A particle in a convex pentagon

The vertices are A(0, 0), B(3, 0), C(4, 4), D(1, 4) and E(0, 1). Bound the lowest eigenvalue λ of the continuum −∇² with hard walls.

Bounds are rounded outwards (lower ones down, upper ones up), and mean energies are rounded up. Gaps and errors come from the printed bounds.

Each side has a linear function d that vanishes on it, and a point's distance from it is d/|∇d|.

side | function | length | value at (2, 2) | length/distance
AB | d₁ = y | 3 | 2 | 3/2
BC | d₂ = y + 12 − 4x | √17 | 6 | 17/6
CD | d₃ = 4 − y | 3 | 2 | 3/2
DE | d₄ = 3x + 1 − y | √10 | 5 | 2
EA | d₅ = x | 1 | 2 | 1/2

The area is S = 12.5, the perimeter P = 14.285, and the last column adds up to Q = 8.3333. As d₁ + 3d₂ + 4d₄ = 40, the inradius is R ≤ 40/(1 + 3√17 + 4√10) ≤ 1.538. With j = 2.4048255… the first zero of J₀, the classical inequalities for convex regions give:

name | inequality | bound
Hersch | λ ≥ (π/2R)² | 1.043
Makai | λ ≥ (πP/4S)² | 0.8056
Faber–Krahn | λ ≥ πj²/S | 1.453
Pólya–Szegő | λ ≤ j²Q/2S | 1.928
Pólya | λ ≤ (πP/2S)² | 3.223

Next, |∇ψ|² = (∂yψ)² + (∂xψ)². The longest chords in these directions are 4×(0, 1) (between D and (1, 0)) and (13/4)×(1, 0) (between E and (13/4, 1)). On a chord t×v, the squared derivative along v costs at least π²/t², so λ ≥ π²(1/16 + 16/169) ≥ 1.551.

Barta's bound is the infimum of −∇²φ/φ for a positive φ. With φ = d₁^0.6 d₂^0.9 d₃^0.8 d₄^0.7 d₅^0.3 that ratio is

0.24/d₁² + 1.53/d₂² + 0.16/d₃² + 2.1/d₄² + 0.21/d₅² − 1.08/(d₁d₂) + 0.96/(d₁d₃) + 0.84/(d₁d₄) + 1.44/(d₂d₃) + 16.38/(d₂d₄) + 2.16/(d₂d₅) − 1.12/(d₃d₄) − 1.26/(d₄d₅).

Exact Bernstein coefficients on 13 triangles show it to be at least 1.1. At (1.8, 2.1), where d = (2.1, 6.9, 1.9, 4.3, 1.8), it is 1.104. This bound is below Faber–Krahn's.

Crouzeix–Raviart elements prove λ₂ ≥ 3.37, so Temple's bound is mean − variance/(3.37 − mean). The trial states are d₁d₂d₃d₄d₅ times a polynomial. The mean energy and variance below belong to the polynomial that is best for Temple, and Rayleigh's upper bound has its own.

degree | terms | mean | variance | Temple | Rayleigh | gap/Rayleigh | time
0 | 1 | 1.9915 | 2.107 | 0.463 | 1.9915 | 77% | 5 ms
1 | 3 | 1.737 | 0.649 | 1.339 | 1.716 | 22% | 5 ms
2 | 6 | 1.761 | 0.5437 | 1.423 | 1.684 | 15% | 7 ms
4 | 15 | 1.938 | 0.510 | 1.581 | 1.669 | 5.3% | 10 ms
6 | 28 | 1.9785 | 0.485 | 1.629 | 1.665 | 2.2% | 20 ms
8 | 45 | 1.9627 | 0.4515 | 1.641 | 1.66358 | 1.4% | 30 ms

Lehmann–Goerisch with 536 quintic finite-element functions gives 1.662703 ≤ λ ≤ 1.662704. Measured from the latter, Temple's error at degree 8 is about 25 times Rayleigh's. At E, with 161.6°, ψ grows as r^1.11, but these polynomials as r².